Is there a gap in a chain of 3 species with biased exchange?

Each site of an infinite chain has the states |0⟩, |1⟩, |2⟩, and H = Σhᵢ, where hᵢ acts on 2 consecutive sites as 2P₁ + 2P₂ + 2P₃ + P₄, with orthogonal projectors on
P₁: 2|01⟩ − |10⟩
P₂: 2|02⟩ − |20⟩
P₃: |12⟩ − 4|21⟩
P₄: the span of |11⟩, |22⟩
Bound Δ, the infimum of the positive spectrum over all finite defects and domain walls between zero-energy states.

All bounds are rounded outwards (lower ones down, upper ones up). The percentage after “at least” comes from the printed bounds, and is rounded down.

The moves conserve the counts N(1) and N(2). Up to period 3, the repeating pattern on which no term acts is 0.

Upper bounds. H maps a finite defect in such patterns only to other shapes and positions of it, and any positive level among these is at least Δ (z is the Bloch phase per step, tried at ±1). A search of hundreds of defects for low levels gave this example:
- …000 1 000… only hops, in steps of 1. On it 5H = 10 − 4z − 4z⁻¹. At z = 1 this is 2/5.

On 3 sites, h₁+h₂ splits the strings on which it acts into connected classes:
001 010 100 (and 1 more with this spectrum): [[8,−4,0], [−4,10,−4], [0,−4,2]]/5, eigenvalues 0, 6/5, 14/5
011 101 110 (and 1 more with this spectrum): [[13,−4,0], [−4,10,−4], [0,−4,7]]/5, characteristic polynomial (x − 2)(25x² − 100x + 59), eigenvalues (10 − √41)/5, 2, (10 + √41)/5
012 021 102 120 201 210: [[146,−40,−68,0,0,0], [−40,296,0,0,−68,0], [−68,0,170,−68,0,0], [0,0,−68,44,0,−40], [0,−68,0,0,170,−68], [0,0,0,−40,−68,194]]/85, eigenvalues 0, 6/5 (×2), 14/5 (×2), 4
111 (and 1 more with this spectrum): 2
112 121 211 (and 1 more with this spectrum): [[19,−8,0], [−8,34,−8], [0,−8,49]]/17, characteristic polynomial (x − 2)(289x² − 1156x + 803), eigenvalues (34 − √353)/17, 2, (34 + √353)/17

Lower bounds. Let εₘ be the least nonzero level of m consecutive terms with open ends. Terms more than 1 apart commute, so their products are ≥ 0, and ‖h‖ ≤ 2. Squaring the block and adding its translates, as Knabe did, then gives Δ ≥ (mεₘ − 2)/(m − 1). Gosset and Mozgunov's weights j(m + 1 − j) on the terms give (28/27)(ε₆ − 3/14) at m = 6. A semidefinite program also finds a γ for which H² − γH splits into positive m-term pieces and positive distant products, so Δ ≥ γ.
m | largest matrix | εₘ ≥ | in the class of | Knabe | Gosset–Mozgunov | unknowns in the program | γ | seconds
2 | 6 | 0.7193 | 011 | none | none | 5 | 0.399999 | 0.03
3 | 12 | 0.6028 | 0011 | none | 0.00388 | – | not run | <0.01
4 | 30 | 0.5423 | 00011 | 0.0564 | 0.169 | – | not run | 0.01
5 | 90 | 0.5064 | 000011 | 0.133 | 0.241 | – | not run | 0.04
6 | 210 | 0.4831 | 0000011 | 0.179 | 0.278 | – | not run | 0.1

A short certificate, checked exactly, is M = {h₁,h₂} + ΣᵢΣ_P aᵢ(P) g(P) Pᵢ ≥ 0, where h = Σg(P) P:
projector | g | a₁, a₂ | g − Σa
P₁, P₂ | 2 | 4/5, 4/5 | 2/5
P₃ | 2 | 4/3, 4/15 | 2/5
P₄ | 1 | 1/2, 1/10 | 2/5
The anticommutators have total weight 1 at distance 1, as in H², and farther terms commute and have products ≥ 0. So the translates of M add up to at most H² − (2/5)H, and Δ ≥ 2/5. On each class of connected states on which a term acts, M is
001 010 100 (and 1 more with this spectrum): [[32,−48,16], [−48,72,−24], [16,−24,8]]/25, eigenvalues 0 (×2), 112/25
011 101 110 (and 1 more with this spectrum): [[229,−136,32], [−136,144,−88], [32,−88,81]]/50, characteristic polynomial 500x³ − 4540x² + 7185x − 72, eigenvalues 0.0101, 2.03, 7.04
012 021 102 120 201 210: [[2152,−2080,−2568,816,480,0], [−2080,9952,480,0,−4368,816], [−2568,480,3672,−1344,0,480], [816,0,−1344,728,480,−1280], [480,−4368,0,480,3672,−3144], [0,816,480,−1280,−3144,5528]]/1275, characteristic polynomial x²(25x − 112)(1125x³ − 17640x² + 62080x − 9216), eigenvalues 0 (×2), 0.155, 112/25, 5.03, 10.5
111 (and 1 more with this spectrum): 13/5
112 121 211: eigenvalues 0.0221, 1.16, 7.07
122 212 221: eigenvalues 0.0132, 2.51, 5.72

The certificate meets the defect's level, so Δ = 2/5 exactly. The level ε₆ exceeds Δ by at least 20%.